Bounds from closed walks for the Hubbard model on the Lieb lattice at n = 1

Spin-½ electrons move on an infinite two-dimensional lattice with sites A, B and C in each cell. Each cell's bonds, with the far end's cell offset in brackets, are A–B, A–C, B–A(1,0), C–A(0,1). Coordination numbers are 4 for A, and 2 for B and C.

  H = −Σ_bonds t T_ij + Σ_sites U d_i,

with T_ij = Σ_σ (c†_iσ c_jσ + h.c.), n_i = n_i↑ + n_i↓ and d_i = n_i↑ n_i↓. Here t = 1 and U = 1. There is n = 1 electron per site, and e is the ground-state energy per site. What do closed walks prove about e and ⟨d⟩?

Bounds are rounded outwards (lower ones down, upper ones up). Gaps come from the printed bounds, as does the percentage after “at least”, which is rounded down.

The Langer–Mattis bound. The lattice is bipartite, with A on one side and B and C on the other, so averaging over particle–hole conjugation makes every ⟨n_iσ⟩ = ½. Then b_iσ = (2n_i,−σ − 1)c_iσ has {b, b†} = 1 and ⟨{c, b†}⟩ = 0, so c and b obey Pauli's principle as two orbitals would. Since d = (c†b + b†c)/4 + n_σ/2, H is quadratic in them apart from U/4 per site, and a level ε of the hopping matrix gives the block [[ε, 0.125], [0.125, 0]] for each spin. Filling the negative levels gives
  e ≥ 0.25 − avg √(ε² + 0.0625),
where avg is the mean over that matrix's spectrum. The Fermi sea in a staggered magnetic field ±Δ has ⟨d_i⟩ = ¼ − m_i², m_i being its staggered shift of ⟨n_i↑⟩. With |U|m² ≥ 2Δm − Δ²/|U|,
  e ≤ 0.25 + Δ² − avg √(ε² + Δ²).

At wave vector k the levels solve ε³ − (4 + 2 cos k₁ + 2 cos k₂)ε = 0. Let w count the walks of j steps to each site. Then Σw², averaged over the start, is M_2j = avg ε^2j.
  From A, by j:
    1: 1 on B(−1,0), C(0,−1), B, C. Σw² = 4.
    2: 4 on A; 1 on A(−1,0), A(0,−1), A(0,1), A(1,0). Σw² = 20.
    3: 5 on B(−1,0), C(0,−1), B, C; 1 on B(−2,0), B(−1,−1), C(−1,−1), C(−1,0), B(−1,1), C(0,−2), B(0,−1), B(0,1), C(0,1), C(1,−1), B(1,0), C(1,0). Σw² = 112.
    4: 20 on A; 8 on A(−1,0), A(0,−1), A(0,1), A(1,0); 2 on A(−1,−1), A(−1,1), A(1,−1), A(1,1); 1 on A(−2,0), A(0,−2), A(0,2), A(2,0). Σw² = 676.
    5: 28 on 4 sites; 10 on 8 sites; 9 on 4 sites; 2 on 8 sites; 1 on 12 sites. Σw² = 4304.
    6: 112 on A; 57 on 4 sites; 24 on 4 sites; 12 on 4 sites; 3 on 8 sites; 1 on 4 sites. Σw² = 28496.
  From B (and likewise C), by j:
    1: 1 on A, A(1,0). Σw² = 2.
    2: 2 on B; 1 on B(−1,0), C(0,−1), C, C(1,−1), B(1,0), C(1,0). Σw² = 10.
    3: 5 on A, A(1,0); 1 on A(−1,0), A(0,−1), A(0,1), A(1,−1), A(1,1), A(2,0). Σw² = 56.
    4: 10 on B; 6 on 6 sites; 2 on B(0,−1), B(0,1); 1 on 14 sites. Σw² = 338.
    5: 28 on A, A(1,0); 10 on A(0,−1), A(0,1), A(1,−1), A(1,1); 9 on A(−1,0), A(2,0); 2 on A(−1,−1), A(−1,1), A(2,−1), A(2,1); 1 on A(−2,0), A(0,−2), A(0,2), A(1,−2), A(1,2), A(3,0). Σw² = 2152.
    6: 56 on B; 38 on 4 sites; 37 on B(−1,0), B(1,0); 20 on B(0,−1), B(0,1); 12 on 4 sites; 11 on 8 sites; 10 on B(−2,0), B(2,0); 2 on 10 sites; 1 on 14 sites. Σw² = 14248.
So M_2 = (4 + 2 × 2)/3 = 8/3, M_4 = (20 + 2 × 10)/3 = 40/3, M_6 = (112 + 2 × 56)/3 = 224/3, M_8 = (676 + 2 × 338)/3 = 1352/3, M_10 = 8608/3 and M_12 = 56992/3.

In x = ε², the square root has negative even derivatives and positive odd ones. So Gauss's quadrature overestimates its mean, and Radau's, with an extra node at x = 0, underestimates it.
  One Gauss node, at M_2: e ≥ 0.25 − √(8/3 + 0.0625) ≥ −1.4021.
  One Radau node, at M_4/M_2 = 5 with weight M_2²/M_4 = 8/15, and Δ = 0.26: 0.25 + 0.0676 − (7/15) × 0.26 − (8/15)√(5 + 0.0676) gives e ≤ −1.0043.
More nodes are zeros of the orthogonal polynomials P_(j+1) = εP_j − a_j P_(j−1), with a_j = 8/3, 7/3, 9/7, 71/21, 245/213, 6987/2485. Each sum is of weight × square root, and its bound is certified from unrounded values.
  Gauss, to M_6: 7x² − 44x + 24 = 0 at 0.60337 and 5.68234; 0.59376 × 0.81601 + 0.40624 × 2.39684 ≈ 1.45821, so e ≥ −1.2083.
  Radau, to M_8, Δ = 0.23: 3x² − 29x + 61 = 0 at 3.09328 and 6.57338; 0.38798 × 0.23000 + 0.38975 × 1.77375 + 0.22227 × 2.57416 ≈ 1.35271, so e ≤ −1.0498.
  Gauss, to M_10: 71x³ − 768x² + 1957x − 280 = 0 at 0.15202, 3.75358 and 6.91130; 0.44511 × 0.46316 + 0.39142 × 1.95348 + 0.16347 × 2.64080 ≈ 1.40248, so e ≥ −1.1525.
  Radau, to M_12, Δ = 0.22: 35x³ − 477x² + 1916x − 2139 = 0 at 1.86049, 4.55231 and 7.21576; 0.36294 × 0.22000 + 0.19966 × 1.38163 + 0.32326 × 2.14493 + 0.11414 × 2.69521 ≈ 1.35670, so e ≤ −1.0583.
Walks of 16 steps give −1.1349 ≤ e ≤ −1.0607, and of 24 steps give −1.1256 ≤ e ≤ −1.0620, and of 32 steps give −1.1241 ≤ e ≤ −1.0623, in <0.1 s. By Radau's rule the lower formula is at most −1.1235.

Anderson's bound instead spreads one cell of H − μN over equivalent terms of an operator h on the sites A01 B01 C10 A11 B11 C11, numbered from 1, and takes its lowest level over all particle numbers. Sites are named by position, so B10 is site B of cell (1,0). The best weights, at μ = 0.5, round to
  h = −0.14 T_12 − 1.15 T_24 − 2.71(T_34 + T_45 + T_46)/3 − 0.16 d_1 + 1.16 d_4 + 1.84 d_2 + 0.16(d_3 + d_5 + d_6)/3 + 0.08 n_1 − 0.58 n_4 − 0.92 n_2 − 0.08(n_3 + n_5 + n_6)/3.
With 0, 1, 2, … electrons the lowest levels are about 0.00, −2.45, −4.55, −4.946, −4.966, −4.987, −4.994, −4.987, −4.966, −4.946, −4.55, −2.45, 0.00. The proved minimum gives e ≥ [−4.9937 + 0.5 × 3]/3 ≥ −1.1646. A separate certificate, not shown, has less rounded coefficients, and its own minimum over all particle numbers gives −1.1638.
Below, U varies, and the best bounds' gap is relative to |upper bound|.
U | Langer–Mattis | cluster | upper bound | gap
0.25 | −1.2421 | −1.2885 | −1.2217 | 1.7%
0.5 | −1.1995 | −1.2453 | −1.1676 | 2.7%
1 | −1.1241 | −1.1638 | −1.0623 | 5.8%
2 | −0.9933 | −1.0147 | −0.8685 | 14%
4 | −0.7897 | −0.7674 | −0.5810 | 32%
The cluster is better at U = 4. At large U the two formulas tend to −(16/3)/|U| and −(8/3)/|U|.

At U = 1, a Hartree–Fock state (local spins up to 0.28, a net spin of 0.17 per site) improves the upper bound to −1.0733, so at least 17% of the gap between the two 32-step bounds lies on the upper side. Thus −1.1241 ≤ e ≤ −1.0733. The lower bound comes from walks of 32 steps, by a separate certificate that is not shown. Since e is concave in U with slope ⟨d⟩, the chord to U = 4 gives ⟨d⟩ ≥ (−0.7674 + 1.0733)/3 ≥ 0.101, and that to U = 0 gives ⟨d⟩ ≤ (−1.0733 + 1.2951)/1 ≤ 0.222. The bound −1.2951 at U = 0 is from the same Gauss rule. Uncertified, the 32-step lower bound's slope is 0.143, and the best trial state has 0.199.